A moment bootstrap for the pair-hopping model on a two-dimensional net with hexagons, 8-rings and four sites per cell at n = 1

Spin-½ electrons move on an infinite two-dimensional lattice with sites A, B, C and D in each cell. Each cell's bonds, with the far end's cell offset in brackets, are of four types:
  α: A–C, C–D(1,0)
  β: B–C
  γ: B–D, B–A(1,0)
  δ: C–C(1,1)
Coordination numbers are 2 for A and D, 3 for B, and 5 for C.

  H = Σ_bonds [−t T_ij − W P_ij] + Σ_sites (U/2) q_i²,

with T_ij = Σ_σ (c†_iσ c_jσ + h.c.), q_i = n_i − 1 and P_ij = c†_i↑ c†_i↓ c_j↓ c_j↑ + h.c. Here t = 1, W = −1 and U = 4. There is n = 1 electron per site, and e is the ground-state energy per site. Which families of operators raise the lower bound on e most?

Bounds on e are rounded outwards (lower ones down, upper ones up). Gaps and percentages come from the rounded bounds.

For any operators O_a, the matrix ⟨O_a† O_b⟩ is positive semidefinite. The expectation values (moments) of a ground state averaged over the symmetries of H, particle–hole included, obey this. So the least energy of all symmetric moments that do, and that have the given density, is a lower bound, which a sum of squares certifies. Sites are named by position, so B10 is site B of cell (1,0). The equations of motion
  [c↑(A10), H] = −[c↑(B00) + c↑(C10)] + 4(n↓(A10) − ½) c↑(A10) + c†↓(A10) [c↓(B00) c↑(B00) + c↓(C10) c↑(C10)],
  [c↑(B00), H] = 4(n↓(B00) − ½) c↑(B00) − [c↑(C00) + c↑(D00) + c↑(A10)] + c†↓(B00) [c↓(C00) c↑(C00) + c↓(D00) c↑(D00) + c↓(A10) c↑(A10)],
  [c↑(C11), H] = −[c↑(C00) + c↑(A11) + c↑(B11) + c↑(D21) + c↑(C22)] + 4(n↓(C11) − ½) c↑(C11) + c†↓(C11) [c↓(C00) c↑(C00) + c↓(A11) c↑(A11) + c↓(B11) c↑(B11) + c↓(D21) c↑(D21) + c↓(C22) c↑(C22)]
suggest which O to try.

Positive density matrices on single bonds, kept throughout, give e ≥ −1.7232. At that optimum the amplitudes g = ⟨c†_i↑ c_j↑⟩ around site C have Σg² = 5 × 0.432² ≈ 0.933, above Pauli's limit ⟨n↑⟩(1 − ⟨n↑⟩) = 0.500 × 0.500 ≈ 0.250. Operators are taken from windows: those of radius 0 to 3, counted in bonds, around the site A00 hold 1, 3, 9 and 24 sites. Taking as O every c_i and c†_i in the largest window gives −1.2353. That optimum has Σg² = 2 × 0.267² + 0.214² + 2 × 0.161² ≈ 0.240. The site is empty, spin up, spin down or doubly occupied with probabilities 0.048, 0.452, 0.452 and 0.048, for which Cauchy–Schwarz allows 0.452(√0.048 + √0.048)² ≈ 0.087, so no state has these moments. Adding b_iσ = (2n_i,−σ − 1)c_iσ gives −1.0050. With windows of radius 0, 1, 2 and 3 this bound is −1.7232, −1.4687, −1.0223 and −1.0050.

Upper bounds come from trial states. Uncorrelated sites, filled at random so as to minimize just the on-site terms, have energy 0. A Hartree–Fock state in a doubled cell (local spins up to 0.42, hardly any net spin) gives e ≤ −0.5543. Separate strips holding 11/12 of the bonds, in matrix-product states of bond dimension 120, give e ≤ −0.5947. A gap is the distance from a lower bound to −0.5947, relative to the energy 0.5947 gained over the uncorrelated sites.

Each round now tries every remaining family and keeps the best. One-site operators fill the window of radius 3, and the others that of radius 2, which has 8 bonds. Here a pair i, j is a bond; l is two bonds from i; S is the spin. Adjoints and all spin components are included. The 4-site ρ is the density matrix of the sites A00 B00 C00 D00 and B00 C00 B11 C11. A ground state also has ⟨[H, O]⟩ = 0, which is tried for number-conserving O of low degree whose equation needs no new moments. Trials above a size limit were skipped. Each entry is the rise of the rounded lower bound, in percent of the distance 0.4103 from −1.0050 to the upper bound, and 0 stands for anything under 0.05.
family | new moments at first | round 1 | round 2 | round 3 | round 4 | round 5
{n_i, n_i², S_i, c†_i c_j} | 339 | 29.0 | 2.4 | 1.0 | 0.1 | not tried
{c_i c_i, c_i c_j} | 103 | 0.7 | 7.8 | 6.1 | 1.6 | not tried
q_i c_j | 190 | 25.4 | 7.9 | 7.2 | kept | kept
S_i c_j | 212 | 38.1 | 13.6 | kept | kept | kept
c†_i c_j c_j | 185 | 40.1 | kept | kept | kept | kept
S_i S_j | 49 | 15.9 | 0 | 0 | 0 | 0
{c†_i b_j, b†_i b_j} | 277 | 1.7 | 0 | 0 | 0 | not tried
S_i b_j | 212 | 26.9 | 5.9 | 5.3 | 2.0 | not tried
c†_i c_l | 213 | 0 | 0 | 0 | 0.1 | not tried
S_i c_l | 365 | 0.5 | 7.1 | 5.1 | 3.4 | kept
4-site ρ | 720 | 20.1 | 3.5 | 2.6 | 0.6 | not tried
⟨[H, O]⟩ = 0 | 0 | no equations | 0.1 | 0.4 | 0.3 | 0.2
Once c†_i c_j c_j is in, the gain from {c_i c_i, c_i c_j} grows from 0.7% to 7.8%. Once c†_i c_j c_j is in, the gain from S_i c_l grows from 0.5% to 7.1%. Most of what {n_i, n_i², S_i, c†_i c_j} offered in round 1 is also supplied by c†_i c_j c_j.

In the ladder each row adds to those above it. The last columns are some uncertified means at one optimum. Sums and limits use their unrounded values.
added | moments | largest matrix | seconds for this solve alone | lower bound | gap | T_ij on α | T_ij on γ | T_ij on δ | S_i·S_j on β | S_i·S_j on δ | Σg² | its Cauchy–Schwarz limit
bonds only | 27 | 4 | <0.1 | −1.7232 | 190% | 1.728 | 1.728 | 1.728 | −0.564 | −0.564 | 0.933 | 0.187
c_i | 54 | 24 | <0.1 | −1.2353 | 108% | 1.066 | 1.179 | 0.646 | −0.678 | −0.678 | 0.240 | 0.087
b_i | 142 | 48 | <0.1 | −1.0050 | 69% | 0.973 | 1.121 | 0.650 | −0.511 | −0.513 | 0.203 | 0.216
c†_i c_j c_j | 327 | 64 | <0.1 | −0.8403 | 41% | 0.839 | 0.965 | 0.664 | −0.312 | −0.285 | 0.176 | 0.208
S_i c_j | 594 | 80 | 0.3 | −0.7844 | 32% | 0.829 | 0.958 | 0.665 | −0.149 | −0.135 | 0.172 | 0.208
q_i c_j | 860 | 96 | 0.5 | −0.7549 | 27% | 0.819 | 0.940 | 0.673 | −0.149 | −0.136 | 0.172 | 0.204
S_i c_l | 1529 | 126 | 2 | −0.7410 | 25% | 0.827 | 0.941 | 0.662 | −0.116 | −0.092 | 0.170 | 0.206
⟨[H, O]⟩ = 0 | 1529 | 126 | 2 | −0.7403 | 24% | 0.825 | 0.950 | 0.665 | −0.116 | −0.090 | 0.169 | 0.208
A spin with five neighbours has Σ_j S_i·S_j ≥ −1.75. In the row 'c†_i c_j c_j', site C holds a spin with probability 0.706, which allows −1.236, yet the sum is −1.716. The later rows respect this to 0.01 at that site.

From the bound −0.7403 after round 5, leaving out c_i costs 0.0984; b_i costs 0.0834; c†_i c_j c_j costs 0.0378; S_i c_j costs 0.0336; q_i c_j costs 0.0212; S_i c_l costs 0.0133; ⟨[H, O]⟩ = 0 costs 0.0007.

The gap 0.1456 of the best bound splits among the terms of H by the difference of their uncertified means:
term | coefficient per site | mean in the bound | in the best trial state | part of the gap
q_i² on A and D | 1 | 0.175 | 0.153 | −0.022
q_i² on B | 0.5 | 0.226 | 0.211 | −0.008
q_i² on C | 0.5 | 0.294 | 0.240 | −0.027
T_ij on α bonds | −0.5 | 0.825 | 0.733 | 0.046
P_ij on α bonds | 0.5 | 0.036 | 0.047 | 0.006
T_ij on β bonds | −0.25 | 0.679 | 0.768 | −0.022
P_ij on β bonds | 0.25 | 0.010 | 0.050 | 0.010
T_ij on γ bonds | −0.5 | 0.950 | 0.807 | 0.072
P_ij on γ bonds | 0.5 | 0.059 | 0.056 | −0.002
T_ij on δ bonds | −0.25 | 0.665 | 0.318 | 0.087
P_ij on δ bonds | 0.25 | −0.005 | 0.017 | 0.006

Result: −0.7403 ≤ e ≤ −0.5947, a gap of 24%. The best mean-field energy found, −0.5543, is too high by 0.0404 to 0.1860.